Closed-walk bounds for the Γ-matrix Kitaev model on the pendant-spin maple-leaf lattice, K = (1, 1, 1, 1)

Eight-level systems, each with seven anticommuting Hermitian matrices Γ that square to 1, sit on the infinite maple-leaf lattice with one extra site hanging from every site. Its 2D cell has twelve sites (A1 to A6, B1 to B6), and A6(0,−1) is A6 shifted by (0,−1) cells. Each cell's 21 bonds form four symmetry classes:
class 1, K₁ = 1: A1–A2, A1–A5, A2–A5, A3–A4, A3–A6, A4–A6 (making triangles)
class 2, K₂ = 1: A1–A6(0,−1), A2–A3, A4–A5(−1,0) (making dimers)
class 3, K₃ = 1: A1–A3(0,−1), A1–A4(1,0), A2–A4, A2–A6(0,−1), A3–A5, A5–A6(1,0) (making hexagons)
class 4, K₄ = 1: A1–B1, A2–B4, A3–B5, A4–B3, A5–B6, A6–B2 (to the pendant sites, making dimers)
A site uses a different Γ for each of its bonds in H = Σ K ΓᵢΓⱼ. Bound the ground-state energy per site, e, without assuming a flux sector.

Bounds are rounded outwards (lower ones down, upper ones up). Gaps come from the printed bounds.

Kitaev's mapping turns H into free Majorana fermions with conserved bond signs uᵢⱼ = −uⱼᵢ = ±1. For the best signs, e = −⟨|ε|⟩/2, averaged over the eigenvalues ε of Mᵢⱼ = iKuᵢⱼ. Row sums show |ε| ≤ 6. The moments μₙ = ⟨εⁿ⟩ count closed walks, and odd loops cancel against their reverses. Let w₁, w₂, w₃, w₄, w₅, w₆, w₇ be the mean product of iu around these loops, from −1 (π flux) to 1:
w₁: A1–A2–A3–A5, six squares a cell
w₂: A2–A4–A3–A5, three squares a cell
w₃: A1–A5–A3–A4–A2–A6(0,−1), six hexagons a cell
w₄: A1–A2–A4–A3–A5–A4(1,0), six hexagons a cell
w₅: A1–A2–A4–A6–A3–A5, three hexagons a cell
w₆: A1–A4(1,0)–A5–A3–A2–A6(0,−1), two hexagons a cell
w₇: A1–A3(0,−1)–A5(0,−1)–A6(1,−1)–A2(1,0)–A4(1,0), one hexagon a cell
With ΣK² = 6 at A1 and 1 at B1,
  μ₂ = 7/2
  μ₄ = 67/2 + 4w₁ + 2w₂
  μ₆ = 397 + 114w₁ + 57w₂ + 6w₃ + 6w₄ + 3w₅ + 2w₆ + w₇
  μ₈ = 10279/2 + 2376w₁ + 1192w₂ + 232w₃ + 232w₄ + 116w₅ + 72w₆ + 40w₇ + 188v
where −1 ≤ v ≤ 1 averages the 105 further loops a cell that 8 steps can trace.

Cauchy–Schwarz gives e ≥ −√μ₂/2 ≥ −0.9355. An even polynomial that touches t = |ε| from above at 1 and 7/2 uses more:
  4655 + 6015t² − 480t⁴ + 16t⁶ − 10206t = (t − 1)²(2t − 7)²(95 + 36t + 4t²) ≥ 0.
Averaging gives 10206⟨|ε|⟩ ≤ 31959/2 − 96w₁ − 48w₂ + 96w₃ + 96w₄ + 48w₅ + 32w₆ + 16w₇, which is at most 32823/2, at w₁ = −1, w₂ = −1, w₃ = 1, w₄ = 1, w₅ = 1, w₆ = 1 and w₇ = 1. So e ≥ −521/648 > −0.8041.

For a trial sector, take u = 1 along each bond as listed, but −1 on A2–A5, A3–A6 and A5–A6(1,0), repeated in every cell. Then w₁ = −1, w₂ = −1, w₃ = 1, w₄ = 1, w₅ = 1, w₆ = 1 and w₇ = 1, and this sector has μ₄ = 55/2 and μ₆ = 244. Hölder's inequality gives e ≤ −√(μ₂³/μ₄)/2 ≤ −0.6243, and polynomials under |ε| of degree 8 and 60 give −0.6732 and −0.7400. An uncertified band sum is −0.7401.

Any even polynomial above |ε| on [0, 6] bounds e from below once every loop is given its worst flux. A linear program picks one of each degree, and Sturm's theorem checks it. The last two columns describe the uncertified optimum, and like the gap they use the loop relations.
degree | loop types | e ≥ | with loop relations | relative gap to −0.7400 | touches at t | w₁, w₂, w₃, w₄
2 | 0 | −0.9355 | −0.9355 | 26% | 1.9 | –
4 | 2 | −0.9008 | −0.9008 | 22% | 1.7, 6.0 | −1, −1
6 | 7 | −0.7985 | −0.7985 | 7.9% | 1.1, 3.4 | −0.43, −0.43, 1, 1
8 | 26 | −0.7937 | −0.7867 | 6.3% | 1.0, 3.2, 6.0 | −0.45, −0.72, 0.72, 0.72
10 | 188 | −0.7855 | −0.7653 | 3.4% | 0.7, 2.8, 3.8 | −0.67, −0.67, 0.75, 0.75
Loops of types 1 and 2 merge into one of type 3, whose sign is their product. That relation requires w₁ − w₂ + w₃ ≤ 1. Without the relations, the optimum at degree 8 has w₁ = −0.41, w₂ = −1 and w₃ = 1, which makes the left side 1.59.

The best lower bound is the table's entry for degree 10 with loop relations, from a separate polynomial that isn't printed. So −0.7653 ≤ e ≤ −0.7400. The 0.0253 between the bounds is too wide for this energy argument to fix the sign of w₁, w₂ or w₃. Only w₁, w₂ and w₃ were tested in this way.